Two-electron density-matrix bounds for methyl azide (CH₃NNN), (10e, 10o)

The model geometry is Cs, with these bond lengths in Å: C–N1 1.43; N1–N2 1.22; N2–N3 1.13; C–H1, C–H2 1.10; C–H3 1.09. Angles: N1–N2–N3 180°, N2–N1–C 122°, H3–C–N1 108°, H1–C–N1 112°. Dihedrals: H1–C–N1–N2 −61°, N2–N1–C–H3 180°. H is the Coulomb Hamiltonian of 10 electrons in the 10 natural orbitals of a ¹A′ CASSCF/cc-pVDZ solution, with 10 inner orbitals (8 a′, 2 a″) kept full. This finite model is defined by its integrals in double precision, and its lower bounds say nothing about the continuum.

Orbitals (Cs labels; main atomic weights):
1 (a′): σ(N1–N2); N1 2p 40%, N2 2s 34%
2 (a′): σ(C–H3); C 2p 42%, H3 1s 40%
3 (a′): σ(N2–N3); N3 2p 47%, N2 2p 36%
4 (a″): π(N2–N3); N3 2p 60%, N2 2p 33%
5 (a′): π(N2–N3); N3 2p 49%, N2 2p 46%
6 (a′): π*(N2–N3); N3 2p 49%, N2 2p 41%
7 (a″): π*(N–N); N2 2p 41%, N3 2p 38%
8 (a′): σ*(N2–N3); N2 2s 39%, N3 2p 30%
9 (a′): σ*(C–H3); H3 1s 52%, C 2p 28%
10 (a′): σ*(N1–N2); N1/N2 2p 63%, N1 2s 15%

The determinant Φ with occupations |2222200000⟩ lies at −202.8768 hartree. E is H's lowest singlet eigenvalue, in millihartree (mEh) from there, and −E will be called the correlation energy. How closely does each positivity condition bound E, and what does it forbid?

Energy bounds are rounded outwards (lower ones down, upper ones up). The gaps and percentages that follow come from the printed numbers, and are rounded down where marked ≥.

⟨H⟩ is linear in the one- and two-electron density matrices (the moments), so its minimum under conditions that every state obeys is a lower bound, here certified in interval arithmetic. The minimizing moments are called the optimum. With annihilators a, occupations n = a†a and their total N, ⟨B†B⟩ ≥ 0 for any linear combination B of monomials aa (D), a†a† (Q) or a†a (G). For aaa (T1) or a†aa (T2), the three-electron terms cancel in ⟨B†B + BB†⟩ ≥ 0. The moments are spin-invariant, and obey the sum rules ⟨X(N − 10)⟩ = ⟨XS_z⟩ = 0 for X = 1 or a†a. So the 10 electrons form 15 singlet and 30 triplet pairs, as do the 10 holes. The 1,526 distinct moments fill blocks of these sizes.
operators | A′ | A″
D, Q, spin 0 | 39 | 16
D, Q, spin 1 | 29 | 16
G, spin 0 | 68 | 32
G, spin 1 | 68 | 32
T1, spin 1/2 | 200 | 130
T1, spin 3/2 | 64 | 56
T2, spin 1/2 | 608 | 392
T2, spin 3/2 | 264 | 186

H couples Φ by V = 265 mEh to a function with occupations |2221111000⟩ that lies Δ = 1323 above it, so those two alone reach about Δ/2 − √(V² + Δ²/4) = −51. Full CI (9,996 ¹A′ functions) gives a state Ψ with the leading weights |2222200000⟩ 0.920, |2221111000⟩ 0.017, |2222020000⟩ 0.015, |2220202000⟩ 0.012, |2022200020⟩ 0.0066, |2211201100⟩ 0.0052 and occupations 1.988, 1.982, 1.979, 1.946, 1.939, 0.062, 0.054, 0.022, 0.018, 0.010. Ψ proves E ≤ −168.627 and is numerically exact, so a lower bound's gap to that is its own slack. Among cheaper upper bounds, CISD (207 functions) gives −155.9, CISDT (1,091 functions) gives −156.4 and CISDTQ (3,425 functions) gives −168.22.

In the ladder, Pauli caps each spin orbital at one electron. An eigenvalue is the least value of a condition's mean square over B with coefficients of norm 1, and the last column has those below −10⁻⁵ of the next two conditions, at each optimum.
conditions | E ≥ | gap | gap over −E | seconds | eigenvalues
D | −8658 | 8489.373 | 5034% | 1.3 | Q −3.9, G −20
D+Pauli | −5731 | 5562.373 | 3299% | 1.3 | Q −1.0, G −8.0
DQ | −1671 | 1502.373 | 891% | 1.3 | G −4.0, T1 −0.50
DG | −189.7 | 21.073 | 12% | 1.8 | Q −0.043, T1 −0.041
DQG | −183.28 | 14.653 | 8.7% | 2.1 | T1 −0.0061, T2 −0.0084
DQG+T1 | −174.61 | 5.983 | 3.5% | 4.1 | T2 −0.0023
DQG+T2 | −169.525 | 0.898 | 0.53% | 47 | –
DQG+T1+T2 | −169.525 | 0.898 | 0.53% | 52 | –

D alone lets orbital 3 [σ(N2–N3)] hold 4.41 electrons, and Pauli closes 34% of the D gap.

The D+Pauli optimum violates Q, for example on orbital 1 [σ(N1–N2)]. For B = a†₁↑a†₁↓, B†B = (1−n₁↑)(1−n₁↓) = 1 − n₁↑ − n₁↓ + n₁↑n₁↓ has the mean 0.004 in Ψ, but −0.974 in that optimum. In all, Q closes 73% of the D+Pauli gap. Imposing this inequality alone gives E ≥ −5465, or 6.6% of the gain from Q.

The DQ optimum violates G, for example on orbitals 3 [σ(N2–N3)], 8 [σ*(N2–N3)] and 9 [σ*(C–H3)]. Take B₁ = a†₃↑a₉↓ and B₂ = a†₈↑a₉↓.
rounded mean of | Ψ | DQ
B₁†B₁ = (1−n₃↑)n₉↓ = n₉↓ − n₃↑n₉↓ | 0.000 | −0.128
B₂†B₂ = (1−n₈↑)n₉↓ = n₉↓ − n₈↑n₉↓ | 0.009 | −0.217
B₁†B₂ = −n₉↓a†₈↑a₃↑ | 0.000 | −0.670
The last column's −0.217 for B₂ is already impossible, and the cross term makes it worse. For B = B₁ + B₂, ⟨B†B⟩ = −0.128 − 0.217 − 2×0.670 = −1.685, against 0.009 in Ψ. In all, G closes 99.0% of the DQ gap. Imposing this 2×2 block alone gives E ≥ −1669, or 0.1% of the gain from G. All of G on these 3 orbitals gives E ≥ −1651, or 1.3% of that gain.

The DG optimum violates Q, for example on orbitals 4 [π(N2–N3)] and 7 [π*(N–N)]. Take B₁ = a†₇↑a†₇↓ and B₂ = a†₄↑a†₄↓.
rounded mean of | Ψ | DG
B₁†B₁ = (1−n₇↑)(1−n₇↓) = 1 − n₇↑ − n₇↓ + n₇↑n₇↓ | 0.960 | 0.959
B₂†B₂ = (1−n₄↑)(1−n₄↓) = 1 − n₄↑ − n₄↓ + n₄↑n₄↓ | 0.015 | 0.012
B₁†B₂ = a₇↓a₇↑a†₄↑a†₄↓ = a†₄↑a†₄↓a₇↓a₇↑ | −0.114 | −0.131
In the last column the cross term's size exceeds the Cauchy–Schwarz limit √(0.959×0.012) = 0.107. For B = B₁ + 6B₂, ⟨B†B⟩ = 0.959 + 36×0.012 − 12×0.131 = −0.181, against 0.132 in Ψ. In all, Q closes 30% of the DG gap. Imposing this 2×2 block alone gains next to nothing. All of Q on these 2 orbitals gains next to nothing.

The DQG optimum violates T1, for example on orbitals 1 [σ(N1–N2)], 3 [σ(N2–N3)], 8 [σ*(N2–N3)] and 10 [σ*(N1–N2)]. Take B₁ = a₁₀↑a₈↑a₁↑ and B₂ = a₁₀↑a₈↑a₃↑ (braces are anticommutators).
rounded mean of | Ψ | DQG
{B₁†, B₁} = n₁↑n₈↑n₁₀↑ + (1−n₁↑)(1−n₈↑)(1−n₁₀↑) = 1 − n₁↑ − n₈↑ − n₁₀↑ + n₁↑n₈↑ + n₁↑n₁₀↑ + n₈↑n₁₀↑ | 0.0015 | 0.0018
{B₂†, B₂} = n₃↑n₈↑n₁₀↑ + (1−n₃↑)(1−n₈↑)(1−n₁₀↑) | 0.0012 | −0.0001
{B₁†, B₂} = [n₈↑n₁₀↑ − (1−n₈↑)(1−n₁₀↑)]a†₁↑a₃↑ = −(1 − n₈↑ − n₁₀↑)a†₁↑a₃↑ | −0.0008 | −0.0021
The last column's −0.0001 for B₂ is already impossible, and the cross term makes it worse. For B = B₁ + B₂, ⟨B†B + BB†⟩ = 0.0018 − 0.0001 − 2×0.0021 = −0.0025, against 0.0011 in Ψ. In all, T1 closes 59% of the DQG gap. Imposing this 2×2 block alone gives E ≥ −183.04, or 2.8% of the gain from T1. All of T1 on these 4 orbitals gives E ≥ −182.82, or 5.3% of that gain.

The DQG optimum violates T2, for example on orbitals 1 [σ(N1–N2)], 3 [σ(N2–N3)], 4 [π(N2–N3)], 7 [π*(N–N)], 8 [σ*(N2–N3)] and 10 [σ*(N1–N2)]. Take B₁ = a†₇↓a₁₀↑a₈↑, B₂ = a†₄↓a₁₀↑a₃↑ and B₃ = a†₄↓a₁₀↑a₁↑.
rounded mean of | Ψ | DQG
{B₁†, B₁} = (1−n₇↓)n₈↑n₁₀↑ + n₇↓(1−n₈↑)(1−n₁₀↑) = n₇↓ − n₇↓n₈↑ − n₇↓n₁₀↑ + n₈↑n₁₀↑ | 0.0240 | 0.0254
{B₂†, B₂} = n₃↑(1−n₄↓)n₁₀↑ + (1−n₃↑)n₄↓(1−n₁₀↑) | 0.0062 | 0.0047
{B₃†, B₃} = n₁↑(1−n₄↓)n₁₀↑ + (1−n₁↑)n₄↓(1−n₁₀↑) | 0.0028 | 0.0008
{B₁†, B₂} = [n₁₀↑ + (1−n₁₀↑)]a†₄↓a†₈↑a₇↓a₃↑ = a†₄↓a†₈↑a₇↓a₃↑ | −0.0087 | −0.0104
{B₁†, B₃} = [n₁₀↑ + (1−n₁₀↑)]a†₄↓a†₈↑a₇↓a₁↑ = a†₄↓a†₈↑a₇↓a₁↑ | 0.0004 | −0.0009
{B₂†, B₃} = [(1−n₄↓)n₁₀↑ − n₄↓(1−n₁₀↑)]a†₃↑a₁↑ = −(n₄↓ − n₁₀↑)a†₃↑a₁↑ | −0.0014 | −0.0025
For B = B₁ + 2B₂ + 2B₃, the last column gives ⟨B†B + BB†⟩ = 0.0254 + 4×0.0047 + 4×0.0008 − 4×0.0104 − 4×0.0009 − 8×0.0025 = −0.0178, against 0.0156 in Ψ. In all, T2 closes 94% of the DQG gap. Imposing this 3×3 block alone gives E ≥ −183.23, or 0.4% of the gain from T2. All of T2 on these 6 orbitals gives E ≥ −181.33, or 14% of that gain.

T2 closes 85% of the DQG+T1 gap. Its eigenvalue −0.0023 at that optimum belongs to B = 0.54 n₇↑a₄↑ − 0.36 a†₆↑a₇↑a₅↑ + 0.28 n₇↓a₄↑ + 0.26 a†₇↓a₇↑a₄↓ − 0.21 a†₆↓a₇↑a₅↓ + …

The optima's moments, here and above, are uncertified. In this selection, n with no arrow counts both spins, and S is an orbital's spin.
rounded mean of | Ψ | DQG+T1+T2 | DQG+T1 | DQG | DQ
n₁ | 1.988 | 1.988 | 1.987 | 1.984 | 1.000
n₂ | 1.982 | 1.982 | 1.981 | 1.981 | 1.000
n₃ | 1.979 | 1.979 | 1.978 | 1.977 | 1.000
n₄ | 1.946 | 1.944 | 1.941 | 1.939 | 1.000
n₅ | 1.939 | 1.937 | 1.934 | 1.931 | 1.000
n₆ | 0.062 | 0.063 | 0.067 | 0.071 | 1.000
n₇ | 0.054 | 0.056 | 0.059 | 0.062 | 1.000
n₈ | 0.022 | 0.023 | 0.025 | 0.025 | 1.000
n₉ | 0.018 | 0.018 | 0.018 | 0.018 | 1.000
n₁₀ | 0.010 | 0.011 | 0.011 | 0.014 | 1.000
a†₆↑a†₆↓a₅↓a₅↑ | −0.126 | −0.127 | −0.130 | −0.129 | 0.000
a†₇↑a†₇↓a₄↓a₄↑ | −0.114 | −0.115 | −0.118 | −0.117 | 0.000
a†₉↑a†₉↓a₂↓a₂↑ | −0.084 | −0.084 | −0.085 | −0.085 | −0.028
S₅·S₆ | −0.015 | −0.015 | −0.016 | −0.016 | 0.002
S₄·S₇ | −0.015 | −0.015 | −0.017 | −0.016 | 0.074

So −169.525 ≤ E ≤ −168.627. CISD provably holds at least 155.9/183.28 ≥ 85.0% of the correlation energy by DQG, and 155.9/169.525 ≥ 91.9% by DQG+T1+T2.